Is there a gap in a qubit chain with the move 010 ↔ 100?

Each site of an infinite chain has the states |0⟩, |1⟩, and H = Σhᵢ, where hᵢ acts on 3 consecutive sites as P₁ + P₂, with orthogonal projectors on
P₁: |010⟩ − 2|100⟩
P₂: |110⟩
Bound Δ, the infimum of the positive spectrum over all finite defects and domain walls between zero-energy states.

All bounds are rounded outwards (lower ones down, upper ones up). The percentage width comes from the printed bounds.

The moves conserve the count N(1). Up to period 3, the repeating patterns on which no term acts are 0 and 1.

Upper bounds. H maps a finite defect in such patterns only to other shapes and positions of it, and any positive level among these is at least Δ (z is the Bloch phase per step, tried at ±1). A search of hundreds of defects for low levels gave these examples:
- …111 00110 111… and …111 010110 111… form a closed class, which stays in place. On it 5H = [[14,−2], [−2,11]]. Here the lowest level is 2.
- …111 00 111… and …111 010 111… form a closed class, which stays in place. On it 5H = [[9,−2], [−2,6]]. Here the lowest level is 1.
- …000 1 000… only hops, in steps of 1. On it 5H = 5 − 2z − 2z⁻¹. At z = 1 this is 1/5.
- …000 1010 111… reaches more than 1000 shapes. Keeping 3, 10, 40, 200, 1000 of them, always adding the narrowest neighbour (widths up to 5, 7, 11, 22, 47), and minimizing ⟨H²⟩/⟨H⟩, which ignores zero modes, gives Δ ≤ 0.362, 0.133, 0.07654, 0.0762396, 0.0762396.

On 4 sites, h₁+h₂ splits the strings on which it acts into connected classes:
0010 0100 1000: [[1,−2,0], [−2,5,−2], [0,−2,4]]/5, eigenvalues 0, 3/5, 7/5
0101 1001: [[1,−2], [−2,4]]/5, eigenvalues 0, 1
0110 (and 2 more with this spectrum): 1
1010 1100: [[1,−2], [−2,9]]/5, characteristic polynomial 5x² − 10x + 1, eigenvalues (5 − 2√5)/5, (5 + 2√5)/5

On 5 sites, h₁+h₂+h₃ has these classes:
00010 00100 01000 10000: [[1,−2,0,0], [−2,5,−2,0], [0,−2,5,−2], [0,0,−2,4]]/5, characteristic polynomial x(x − 1)(25x² − 50x + 17), eigenvalues 0, (5 − 2√2)/5, 1, (5 + 2√2)/5
00101 01001 10001: [[1,−2,0], [−2,5,−2], [0,−2,4]]/5, eigenvalues 0, 3/5, 7/5
00110 (and 6 more with this spectrum): 1
01010 01100 10010 10100 11000: [[2,−2,−2,0,0], [−2,9,0,0,0], [−2,0,5,−2,0], [0,0,−2,5,−2], [0,0,0,−2,9]]/5, characteristic polynomial (x − 2)(625x⁴ − 2500x³ + 3150x² − 1300x + 89), eigenvalues 0.0847, 0.650, 1.35, 1.92, …
01011 10011: [[1,−2], [−2,4]]/5, eigenvalues 0, 1
10101 11001: [[1,−2], [−2,9]]/5, characteristic polynomial 5x² − 10x + 1, eigenvalues (5 − 2√5)/5, (5 + 2√5)/5
11010 11100: [[6,−2], [−2,9]]/5, eigenvalues 1, 2

Lower bounds. Let εₘ be the least nonzero level of m consecutive terms with open ends. Terms more than 2 apart commute, so their products are ≥ 0, and ‖h‖ ≤ 1. Squaring the block and adding its translates, as Knabe did, then gives Δ ≥ (mεₘ − 2²)/(m − 2), which no length below makes positive. More flexibly, a semidefinite program makes Σᵢⱼhᵢhⱼ/(m − |i − j|) − γΣhᵢ/m + Y⊗1 − 1⊗Y ≥ 0 on the block, where Y acts on the excited states of m − 1 terms, within each class of strings that they connect. Over all translates Y cancels and only distant products are missing, so H² ≥ γH and Δ ≥ γ.
m | largest matrix | εₘ ≥ | in the class of | unknowns in Y | γ | seconds
3 | 5 | 0.0847 | 01010 | 10 | fails (≈ −0.12) | 0.03
4 | 9 | 0.0788 | 001010 | 38 | 0.0762395 | 0.1
5 | 14 | 0.0770 | 0001010 | – | not run | 0.03
6 | 28 | 0.0765 | 00001010 | – | not run | 0.06
7 | 48 | 0.0763 | 000001010 | – | not run | 0.1
8 | 90 | 0.0762 | 0000001010 | – | not run | 0.2
9 | 165 | 0.0762 | 00000001010 | – | not run | 0.3

What mattered at m = 4. Each version of that inequality is limited by a worst block state (uncertified), whose products at distance 0, 1, … add up to about the best γ, in units of its energy. With Y = 0 it has 3, 14, 40, 43% of its energy on successive terms, whereas Y forces equal shares.
version | % of its energy in the leading parts of h | products by distance | γ
Y = 0 | P₁: 59, P₂: 41 | 1.000, −1.074, −0.203, ≈0 | none
no products beyond distance 2 | P₁: 55, P₂: 45 | 1.0000, −0.8678, −0.0560 | 0.0762395
full | P₁: 55, P₂: 45 | 1.0000, −0.8678, −0.0560, ≈0 | 0.0762395

So 0.0762395 ≤ Δ ≤ 0.0762396, a width of under 0.001% of the upper bound.